Single positivity conditions for spinless fermions on a wheel with five spokes

The c are fermion operators, and n = c†c. There are N particles. Enclose the lowest eigenvalue E₀ of
  (a) H = 4n₁n₂ + 4n₁n₅ + 4n₁n₆ + 4n₂n₃ + 4n₂n₆ + 4n₃n₄ + 4n₃n₆ + 4n₄n₅ + 4n₄n₆ + 4n₅n₆ + (c†₁c₂ + c†₁c₅ − c†₁c₆ + c†₂c₃ − c†₂c₆ + c†₃c₄ − c†₃c₆ + c†₄c₅ − c†₄c₆ − c†₅c₆ + h.c.); N = 2
  (b) H = 6n₁n₂ + 6n₁n₅ + 6n₁n₆ + 6n₂n₃ + 6n₂n₆ + 6n₃n₄ + 6n₃n₆ + 6n₄n₅ + 6n₄n₆ + 6n₅n₆ − (c†₁c₂ + c†₁c₅ + c†₁c₆ + c†₂c₃ + c†₂c₆ + c†₃c₄ + c†₃c₆ + c†₄c₅ + c†₄c₆ + c†₅c₆ + h.c.); N = 4

Bounds are rounded outwards (lower ones down, upper ones up). Percentages come from the rounded numbers as printed.

(a) H is unchanged by complex conjugation and the site permutations (1 2 3 4 5) and (1 2)(3 5). Average the ground state over the group that these generate, and write ≃ between operators that then have equal means. Then H ≃ 10c†₁c₂ − 10c†₁c₆ + 20n₁n₂ + 20n₁n₆. The aim is to write this as a constant plus positive multiples of operators P with ⟨P⟩ ≥ 0. Below, |A|² is A†A. The standard conditions D, Q and G are A†A for A made of cc, c†c† and c†c, while T1 and T2 are A†A + AA† for ccc and c†cc.

With inequalities on single sites and bonds, the operators are
  P₁ = 2 − Σn ≃ 2 − 5n₁ − n₆ (mean 0)
  P₂ = n₁n₂ (D)
  P₃ = |n₁(1 − n₂) + c†₁c₂|² = n₁ + n₂ − 2n₁n₂ + (c†₁c₂ + h.c.) ≃ 2n₁ + 2c†₁c₂ − 2n₁n₂
  P₄ = n₁n₆ (D)
  P₅ = |n₁(1 − n₆) − c†₁c₆|² = n₁ + n₆ − 2n₁n₆ − (c†₁c₆ + h.c.) ≃ n₁ + n₆ − 2c†₁c₆ − 2n₁n₆
  P₆ = |2n₁(1 − n₆) − c†₁c₆|² = 4n₁ + n₆ − 5n₁n₆ − (2c†₁c₆ + h.c.) ≃ 4n₁ + n₆ − 4c†₁c₆ − 5n₁n₆
Then 7H ≃ 25P₁ + 210P₂ + 35P₃ + 220P₄ + 15P₅ + 10P₆ − 50, so E₀ ≥ −50/7 ≥ −7.1429.

Allowing triangles too, the new operators are
  P₇ = |c₁ + c₂ − c₆|² = n₁ + n₂ + n₆ + (c†₁c₂ − c†₁c₆ − c†₂c₆ + h.c.) ≃ 2n₁ + n₆ + 2c†₁c₂ − 4c†₁c₆
  P₈ = |2c₁ + 2c₂ − c₆|² = 4n₁ + 4n₂ + n₆ + (4c†₁c₂ − 2c†₁c₆ − 2c†₂c₆ + h.c.) ≃ 8n₁ + n₆ + 8c†₁c₂ − 8c†₁c₆
Then 2H ≃ 4P₁ + 46P₂ + 3P₃ + 40P₄ + 3P₇ + P₈ − 8, so E₀ ≥ −4.

For an upper bound, take the state (unnormalized; a ket lists its sites' occupations, and its own creation operators stand in the order of those sites):
  |110000⟩ − 3|101000⟩ + 3|100100⟩ − |100010⟩ + |011000⟩ − 3|010100⟩ + 3|010010⟩ + |001100⟩ − 3|001010⟩ + |000110⟩ on sites 1, 2, 3, 4, 5 and 6, with ⟨c†₁c₂⟩ = ⟨c†₁c₅⟩ = ⟨c†₂c₃⟩ = ⟨c†₃c₄⟩ = ⟨c†₄c₅⟩ = −3/10, ⟨c†₁c₆⟩ = ⟨c†₂c₆⟩ = ⟨c†₃c₆⟩ = ⟨c†₄c₆⟩ = ⟨c†₅c₆⟩ = ⟨n₁n₆⟩ = ⟨n₂n₆⟩ = ⟨n₃n₆⟩ = ⟨n₄n₆⟩ = ⟨n₅n₆⟩ = 0, ⟨n₁n₂⟩ = ⟨n₁n₅⟩ = ⟨n₂n₃⟩ = ⟨n₃n₄⟩ = ⟨n₄n₅⟩ = 1/50
This gives 10·(−3/10) = −3 from the hopping and 20·(1/50) = 2/5 from the interaction. So ⟨H⟩ = −13/5 = −2.6.

Hence −4 ≤ E₀ ≤ −2.6, a gap of 47% of the energy that the trial state gains by hopping (3). Numerically (uncertified) E₀ ≈ −2.6056, so the lower bound has over 99% of the slack.

(b) Average as before. Then H ≃ −10c†₁c₂ − 10c†₁c₆ + 30n₁n₂ + 30n₁n₆.

With inequalities on single sites and bonds, the operators are
  P₁ = Σn − 4 ≃ −4 + 5n₁ + n₆ (mean 0)
  P₂ = (1 − n₁)(1 − n₂) = 1 − n₁ − n₂ + n₁n₂ ≃ 1 − 2n₁ + n₁n₂ (Q)
  P₃ = |n₁(1 − n₂) − c†₁c₂|² = n₁ + n₂ − 2n₁n₂ − (c†₁c₂ + h.c.) ≃ 2n₁ − 2c†₁c₂ − 2n₁n₂
  P₄ = n₁n₆ (D)
  P₅ = (1 − n₁)(1 − n₆) = 1 − n₁ − n₆ + n₁n₆ (Q)
  P₆ = |n₁(1 − n₆) − 2c†₁c₆|² = n₁ + 4n₆ − 5n₁n₆ − (2c†₁c₆ + h.c.) ≃ n₁ + 4n₆ − 4c†₁c₆ − 5n₁n₆
Then 8H ≃ 155P₁ + 320P₂ + 40P₃ + 105P₄ + 235P₅ + 20P₆ + 65, so E₀ ≥ 65/8 = 8.125.

Allowing triangles too, the new operators are
  P₇ = |n₁(1 − n₆) − 5c†₁c₆|² = n₁ + 25n₆ − 26n₁n₆ − (5c†₁c₆ + h.c.) ≃ n₁ + 25n₆ − 10c†₁c₆ − 26n₁n₆
  P₈ = |2c†₁ + 2c†₂ + c†₆|² = 9 − 4n₁ − 4n₂ − n₆ − (4c†₁c₂ + 2c†₁c₆ + 2c†₂c₆ + h.c.) ≃ 9 − 8n₁ − n₆ − 8c†₁c₂ − 8c†₁c₆
  P₉ = n₁n₂n₆ + (1 − n₁)(1 − n₂)(1 − n₆) = 1 − n₁ − n₂ − n₆ + n₁n₂ + n₁n₆ + n₂n₆ ≃ 1 − 2n₁ − n₆ + n₁n₂ + 2n₁n₆ (T1)
Then 29H ≃ 405P₁ + 420P₂ + 25P₃ + 5P₇ + 30P₈ + 500P₉ + 430, so E₀ ≥ 430/29 ≥ 14.8275.

For an upper bound, take the state:
  6|111100⟩ + 7|111010⟩ + |111001⟩ + 6|110110⟩ − |110011⟩ + 2|101110⟩ + |101101⟩ + |101011⟩ − 2|011110⟩ − |011101⟩ − |011011⟩ − |010111⟩ on sites 1, 2, 3, 4, 5 and 6, with ⟨c†₁c₂⟩ = −3/68, ⟨c†₁c₅⟩ = ⟨c†₂c₃⟩ = ⟨c†₅c₆⟩ = 11/136, ⟨c†₁c₆⟩ = 19/136, ⟨c†₂c₆⟩ = 13/136, ⟨c†₃c₄⟩ = 43/136, ⟨c†₃c₆⟩ = 9/136, ⟨c†₄c₅⟩ = 11/34, ⟨c†₄c₆⟩ = 1/17, ⟨n₁n₂⟩ = 123/136, ⟨n₁n₅⟩ = 91/136, ⟨n₁n₆⟩ = ⟨n₅n₆⟩ = 1/34, ⟨n₂n₃⟩ = 23/34, ⟨n₂n₆⟩ = ⟨n₃n₆⟩ = 5/136, ⟨n₃n₄⟩ = 23/68, ⟨n₄n₅⟩ = 45/136, ⟨n₄n₆⟩ = 3/136
This gives −2·(−3/68) − 6·(11/136) − 2·(19/136) − 2·(13/136) − 2·(43/136) − 2·(9/136) − 2·(11/34) − 2·(1/17) = −163/68 from the hopping and 6·(123/136) + 6·(91/136) + 12·(1/34) + 6·(23/34) + 12·(5/136) + 6·(23/68) + 6·(45/136) + 6·(3/136) = 627/34 from the interaction. So ⟨H⟩ = 1091/68 ≤ 16.0442.

Hence 14.8275 ≤ E₀ ≤ 16.0442, a gap of 51% of the energy that the trial state gains by hopping (2.397). Numerically E₀ ≈ 15.9629, so the lower bound has 93% of the slack.